Delsarte–Yudin bounds for 43 particles on the sphere S³ with the flat-topped repulsion exp(−(r/1.2)⁴)

N = 43 classical particles lie on the unit sphere in ℝ⁴, and r is the chord between two. The energy E sums exp(−(r/1.2)⁴) over all 903 pairs, and E₀ is its minimum. Particles may coincide.

Bounds are rounded outwards (lower ones down, upper ones up). Gaps and the slack on the trial come from the printed bounds, and shares of the slack are rounded so that they add up.

Write exp(−(r/1.2)⁴) as f(t), with t = x·y = 1 − r²/2. The zonal polynomials of S³ are P₁ = t, P₂ = (4t² − 1)/3, P₃ = 2t³ − t, P₄ = (16t⁴ − 12t² + 1)/5, P₅ = (16t⁵ − 16t³ + 3t)/3, … By the addition theorem, each structure factor S_k = 1 + (2/43) Σ_pairs P_k(t) is a sum of squares. For h = Σ c_k P_k,
E = 924.5 c₀ − 21.5 h(1) + Σ_pairs (f − h) + 21.5 Σ_(k≥1) c_k S_k,
so E₀ ≥ 924.5 c₀ − 21.5 h(1) if h ≤ f and c₁, c₂, … ≥ 0. Numerically f = 0.287 + 0.580 P₁ + 0.339 P₂ − 0.0417 P₃ − 0.136 P₄ − 0.0493 P₅ + 0.00953 P₆ + … The negative P₃ term rules out h = f.

Linear programs find h, and interval arithmetic proves h ≤ f. The dual optimum (uncertified) gives a particle w partners at each contact point t, and its first negative S_k shows the least degree worth trying next.
degree | t (w) with w ≥ 0.01 | f(t) | lower bound | next S_k ≤ −0.002 (k ≤ 20) | seconds
1 | −0.024 (42) | 0.132 | 119.5 | S₂ = −13 | 0.04
2 | −1 (4.1), −0.075 (32.4), 1 (5.5) | 0.0004, 0.108, 1 | 193.32 | – | 0.02

The best of 300 descents puts the particles on 8 sites, to within r = 0.02: 3 sites holding 6 and 5 sites holding 5. Pairs of sites lie at t = −0.999 (×3), −0.998 (×1), −0.037 (×3), −0.018 (×6), −0.001 (×6), 0.019 (×6), 0.040 (×3). Its S_k start 0.011, 0.024, 0.18, 17, 0.10, 6.1. Its verified energy gives 193.32 ≤ E₀ ≤ 195.23. Random positions average 258.79, so the correlation energy (the amount that the upper bound saves) is 63.56. Relative to the correlation energy, the gap is 119% at degree 1 and 3.0% at 2.

A short certificate is exactly
h = 0.23229 + 0.4998 P₁ + 0.2679 P₂,
with h ≤ f proved on 11 subintervals. It has h(1) = 0.99999 against f(1) = 1, so E₀ ≥ 193.25. Its slack on the trial is 1.98. From unrounded values, the S_k supply 12.8% of that, including S₁ (5.8%) and S₂ (7.0%). The table shares out the rest, assigning the trial's pairs to the nearest local minimum of f − h.
t | P₁, P₂ | f | h | pairs | share of slack
−1 | −1, 1 | 0.00045 | 0.00039 | 115 | 2.4%
−0.075 | −0.075, −0.326 | 0.10761 | 0.10751 | 693 | 84.8%
1 | 1, 1 | 1.00000 | 0.99999 | 95 | under 0.1%

The same h gives E₀ ≥ 0.116145N² − 0.499995N for every N.
N | lower | trial's sites × occupancy | upper
41 | 174.73 | 2×6 + 5×5 + 1×4 | 176.72
42 | 183.87 | 2×6 + 6×5 | 185.76
43 | 193.25 | 3×6 + 5×5 | 195.23
44 | 202.85 | 4×6 + 4×5 | 204.85
45 | 212.69 | 5×6 + 3×5 | 214.81

Must particles come close? If all pairs have r ≥ r₀, h ≤ f is only needed there, and degree 20 gives E ≥ 193.50 for r₀ = 0.05, E ≥ 194.14 for r₀ = 0.1 and E ≥ 198.03 for r₀ = 0.2. The last exceeds the upper bound, so every ground state has a pair with r < 0.2.